4 to 69 fermions held together by a power-law potential

N identical fermions move in the three-dimensional continuum at zero total momentum, with H = Σpᵢ²/2m + Σv(rᵢⱼ) over all pairs and v(r) = r^(5/2). Units are ħ = m = 1. They have two spin states. Bound the bottom E of the spectrum when these hold 2 + 2, 4 + 4, 8 + 8 or 35 + 34 particles.

Bounds are rounded outwards (lower ones down, upper ones up), with each boson energy in the summary rounded up. Gaps come from the printed numbers.

Pairs. At zero total momentum H is the sum over pairs of ap² + v with a = 2/N (Hall–Post), so an even pair is above that operator's lowest even level, and an odd pair above its lowest odd one. Even pairs outnumber odd ones by at most Σ(column − row) over the Young diagram whose columns are the spin populations.
Stars. H is also half the sum, over each choice of a central particle, of the others moving independently around it in ap² + v with a = 1/(N − 1) (Lévy-Leblond). They must fill its levels by Pauli's rule. Let Fₙ be the sum of the lowest n states; labels such as 1p count the levels within a partial wave. A spin state with n particles then contributes [(N − n)Fₙ + nFₙ₋₁]/2.
Upper bounds come from determinants of oscillator orbitals, the lowest being exp(−r²/2s), filled in the order x, y, z, xx, xy, xz, yy, …. With Q quanta, their internal kinetic energy is (Q + (3/2)(N − 1))/2s, and their potential energy is a sum of Talmi integrals Iₖ, the means of v in the densities r²ᵏ exp(−r²/2s). As v is convex in r², any tangent α + λr² lies below it, and that solvable problem bounds E from the same side (envelope theory).

N = 2 + 2. At a = 1/2 the even and odd levels are at least 2.205 and 3.836. The diagram gives 0, so at least 3 of the 6 pairs are odd, and E ≥ 3 × 2.205 + 3 × 3.836 ≥ 18.12. At a = 1/3 the lowest states are at or above 1.761 (1s) and 3.062 (1p ×3), so E ≥ 2 F₂ + 2 F₁ = 2 × 4.823 + 2 × 1.761 ≥ 13.16. The determinant has Q = 2 and ⟨H⟩ = 3.25/s + (11/4)I₀ + (5/2)I₁ + (3/4)I₂. At s = 0.295, I₀, I₁, … ≈ 0.9384, 1.720, 2.581, so ⟨H⟩ ≈ 11.02 + 8.82 and E ≤ 19.84. The tangent at r = 1.15 has α ≈ −0.3546 and λ ≈ 1.340, so E ≥ 6α + 6.5√(8λ) ≥ 19.15.

N = 4 + 4. At a = 1/4 the even and odd levels are at least 1.500 and 2.610. The diagram gives −8, so at least 18 of the 28 pairs are odd, and E ≥ 10 × 1.500 + 18 × 2.610 ≥ 61.98. At a = 1/7 the lowest states are at or above 1.099 (1s) and 1.912 (1p ×3), so E ≥ 4 F₄ + 4 F₃ = 4 × 6.835 + 4 × 4.923 ≥ 47.03. The determinant has Q = 6 and ⟨H⟩ = 8.25/s + (31/4)I₀ + (33/2)I₁ + (15/4)I₂. At s = 0.216, I₀, I₁, … ≈ 0.63561, 1.1653, 1.7479, so ⟨H⟩ ≈ 38.194 + 30.708 and E ≤ 68.91. The tangent at r = 1.02 has α ≈ −0.26269 and λ ≈ 1.2624, so E ≥ 28α + 16.5√(16λ) ≥ 66.80.

N = 8 + 8. At a = 1/8 the even and odd levels are at least 1.021 and 1.776. The diagram gives −48, so at least 84 of the 120 pairs are odd, and E ≥ 36 × 1.021 + 84 × 1.776 ≥ 185.9. At a = 1/15 the lowest states are at or above 0.720 (1s), 1.252 (1p ×3) and 1.808 (1d ×5), so E ≥ 8 F₈ + 8 F₇ = 8 × 11.708 + 8 × 9.900 ≥ 172.8. The determinant has Q = 22 and ⟨H⟩ = 22.25/s + (345/16)I₀ + (137/2)I₁ − (77/8)I₂ + (63/2)I₃ + (129/16)I₄. At s = 0.154, I₀, I₁, … ≈ 0.4164, 0.7634, 1.145, 1.554, 1.986, so ⟨H⟩ ≈ 144.5 + 115.2 and E ≤ 259.7. The tangent at r = 0.973 has α ≈ −0.2335 and λ ≈ 1.233, so E ≥ 120α + 44.5√(32λ) ≥ 251.5.

N = 35 + 34. At a = 2/69 the even and odd levels are at least 0.4534 and 0.7885. The diagram gives −1122, so at least 1734 of the 2346 pairs are odd, and E ≥ 612 × 0.4534 + 1734 × 0.7885 ≥ 1644. At a = 1/68 the lowest states are at or above 0.3110 (1s), 0.5409 (1p ×3), 0.7809 (1d ×5), 0.7974 (2s), 1.0286 (1f ×7), 1.0492 (2p ×3), 1.2823 (1g ×9), 1.3055 (2d ×5) and 1.3174 (3s), so E ≥ 17 F₃₅ + 35 F₃₄ + 17 F₃₃ = 17 × 36.3690 + 35 × 35.0516 + 17 × 33.7461 ≥ 2418. The determinant has Q = 206 and ⟨H⟩ ≈ 154/s + 39623 s^(5/4). At s = 0.0768, ⟨H⟩ ≈ 2005.2 + 1601.9 and E ≤ 3608. The tangent at r = 0.848 has α ≈ −0.1656 and λ ≈ 1.151, so E ≥ 2346α + 308√(138λ) ≥ 3493.

Summary. The first bound puts every pair in the even level. The gap is between the best lower bound and the upper one, relative to the trial state's kinetic energy.
N | no Pauli rule | parity | stars | envelope | upper bound | gap
2 + 2 | 13.23 | 18.12 | 13.16 | 19.15 | 19.84 | 6.3% (envelope)
4 + 4 | 42.00 | 61.98 | 47.03 | 66.80 | 68.91 | 5.5% (envelope)
8 + 8 | 122.5 | 185.9 | 172.8 | 251.5 | 259.7 | 5.7% (envelope)
35 + 34 | 1063 | 1644 | 2418 | 3493 | 3608 | 5.7% (envelope)
Subtracting the energy of a Gaussian state of as many bosons proves that antisymmetry costs at least 19.15 − 13.25 = 5.90 for N = 4, 66.80 − 42.07 = 24.73 for N = 8, 251.5 − 122.7 = 128.8 for N = 16 and 3493 − 1065 = 2428 for N = 69.